The double occupancy of C1 in the heptatrienyl radical from density matrices under an energy cap

The heptatrienyl radical, C₇H₉, is the planar all-trans zigzag CH₂–CH–CH–CH–CH–CH–CH₂, numbered 1 to 7 in that order. Its chain bonds lie in the yz plane at ±30° to +y, with the even atoms towards +z, and all its angles are 120°. Its bonds, and their symmetric copies, are C1–C2 = 1.36, C2–C3 = 1.43, C3–C4 = 1.40 and C–H = 1.09 Å. Ĥ is the Coulomb Hamiltonian of 7 π electrons (44 more are frozen) in 7 orbitals: π₁² π₂² π₃² π₄¹ of Hartree–Fock (ROHF) in cc-pVDZ, and the 3 virtual π combinations closest to the STO-3G space. Its rounded integrals define a finite-basis problem, not the continuum one. Energies are in mEh, with totals counted from E(ROHF) = −270.245 Eh. The spin-averaged Fock levels are π₁ −466 (25% on C4), π₂ −407 (25% each on C2 and C6), π₃ −324 (25% on C4), π₄ −96 (37% each on C3 and C5), π₅ 225 (26% on C4), π₆ 339 (25% each on C2 and C6) and π₇ 415 (24% on C4). Percentages are uncertified weights of orbitals on atoms and, below, of vectors in excitations i → a of the ROHF determinant (only the largest are listed).

ψ is the lowest of 392 ²A₂ states (in C₂v), and A is the double occupancy of C1, n↑n↓ in its atomic π orbital, averaged over its C₂v images. Operators are projected on these states. Atomic orbitals are the valence STO-3G functions, projected on the active orbitals and Löwdin-orthogonalized. Enclose ⟨A⟩ in ψ by semidefinite programs over the 353 elements of the spin-averaged one- and two-electron density matrices, given the electron number N, the spin S and an upper bound U on the energy. Only the mean of S² is imposed, which is weaker than working in the state of largest S_z. Bounds are rounded outwards. Widths are taken from the printed bounds; other table entries, intermediate steps and diagnostics use unrounded values.

On the ²A₂ states, verified factorizations give A₋ = 0 ≤ A ≤ A₊ = 1. Every state has ⟨O†O⟩ ≥ 0 for O ~ aa (D), a†a† (Q) and a†a (G), and ⟨O†O + OO†⟩ ≥ 0 for aaa (T1) and a†aa (T2). For O ~ a†a that keep its spin and spatial symmetry, the eigenstate ψ also obeys 9 Brillouin equations ⟨[Ĥ, O]⟩ = 0 (B) and, being the lowest, stability, ⟨[O†, [Ĥ, O]]⟩ ≥ 0 (St). So ⟨A⟩ lies between the extremes of A over all density matrices that pass these tests and have ⟨Ĥ⟩ ≤ U; no gap is needed. With U = −89.06, from full CI, verified dual solutions give these intervals, whose widths are in units of 0.102, the distance from ROHF's 0.261 to the uncertified true 0.159:
conditions | largest block | seconds | energy ≥ | ⟨A⟩ | width
D and occupations ≤ 2 | 16 | 0.37 | −1811 | [A₋, 1.55] | 15
DQ | 16 | 0.45 | −736 | [A₋, 0.60] | 5.9
DQG | 25 | 1.2 | −102 | [0.08, 0.24] | 1.6
DQG + B | 25 | 1.2 | −102 | [0.106, 0.205] | 0.97
DQG + T1 + T2 | 172 | 23 | −91.3 | [0.124, 0.193] | 0.68
DQG + T1 + T2 + B | 172 | 22 | −91.3 | [0.137, 0.179] | 0.41

B removes 38% of the DQG width. It cannot raise the energy bound, since the relaxed set is closed under orbital rotations. T1 and T2 take the distance from that bound to U from 12.94 to 2.24, for which a square-root law predicts a width of 0.16×√(2.24/12.94) ≈ 0.067; it is 0.069. Keeping occupations between 0 and 2, DQG + B gives [0.09, 0.22] without D, [0.10, 0.22] without Q and [A₋, 0.59] without G.

On states of this N and S, with the squares O†O sorted by O's spin, the DQG certificates read, with rounded multipliers, A − 0.08 ⪰ 0.00258(U − Ĥ) + squares, whose mean in ψ includes 31% from singlet G, 26% from singlet D and 25% from triplet G; and 0.24 − A ⪰ 0.00395(U − Ĥ) + squares, whose mean in ψ includes 37% from singlet G, 26% from triplet G and 20% from singlet D. DQG's extreme one-electron density matrices (uncertified) differ most in:
element | at the minimum | in ψ | at the maximum
π₂–π₄ | 0.168 | 0.041 | −0.022
π₃–π₅ | 0.080 | 0.002 | −0.087
π₂–π₆ | 0.061 | 0.003 | −0.068
π₁–π₅ | 0.054 | 0.001 | −0.037
The minimum has |⟨[Ĥ, O]⟩| = 110 for the rotation of π₃ into π₅, and a violated doublet T2 condition, led by a†(π₁) a(π₃) a(π₄). The maximum has |⟨[Ĥ, O]⟩| = 110 for the rotation of π₃ into π₅, and a violated doublet T2 condition, led by a†(π₃) a(π₆) a(π₁).

Looser caps give these intervals, beside the extremes over genuine states under the same cap:
cap U | all ²A₂ states (uncertified) | DQG | DQG + B | DQG + B + St
none | – | [A₋, A₊] | [A₋, 0.92] | [A₋, 0.67]
0 (ROHF) | [0.01, 0.43] | [0.00, 0.44] | [0.04, 0.32] | [0.04, 0.32]
−81.8 (CISD) | [0.10, 0.23] | [0.06, 0.27] | [0.09, 0.22] | [0.09, 0.22]
−89.06 (full CI) | [0.1563, 0.1611] | [0.08, 0.24] | [0.106, 0.205] | [0.106, 0.205]

Under the ROHF cap, DQG + B gives a narrower interval than perfect knowledge of which density matrices belong to states would. With no cap, B and St leave 67% of DQG's interval, and B alone 92%. The ROHF value, 0.2614, is first excluded by DQG, and DQG + T1 + T2 + B proves that correlation in this space lowers ⟨A⟩ by 0.082 to 0.125.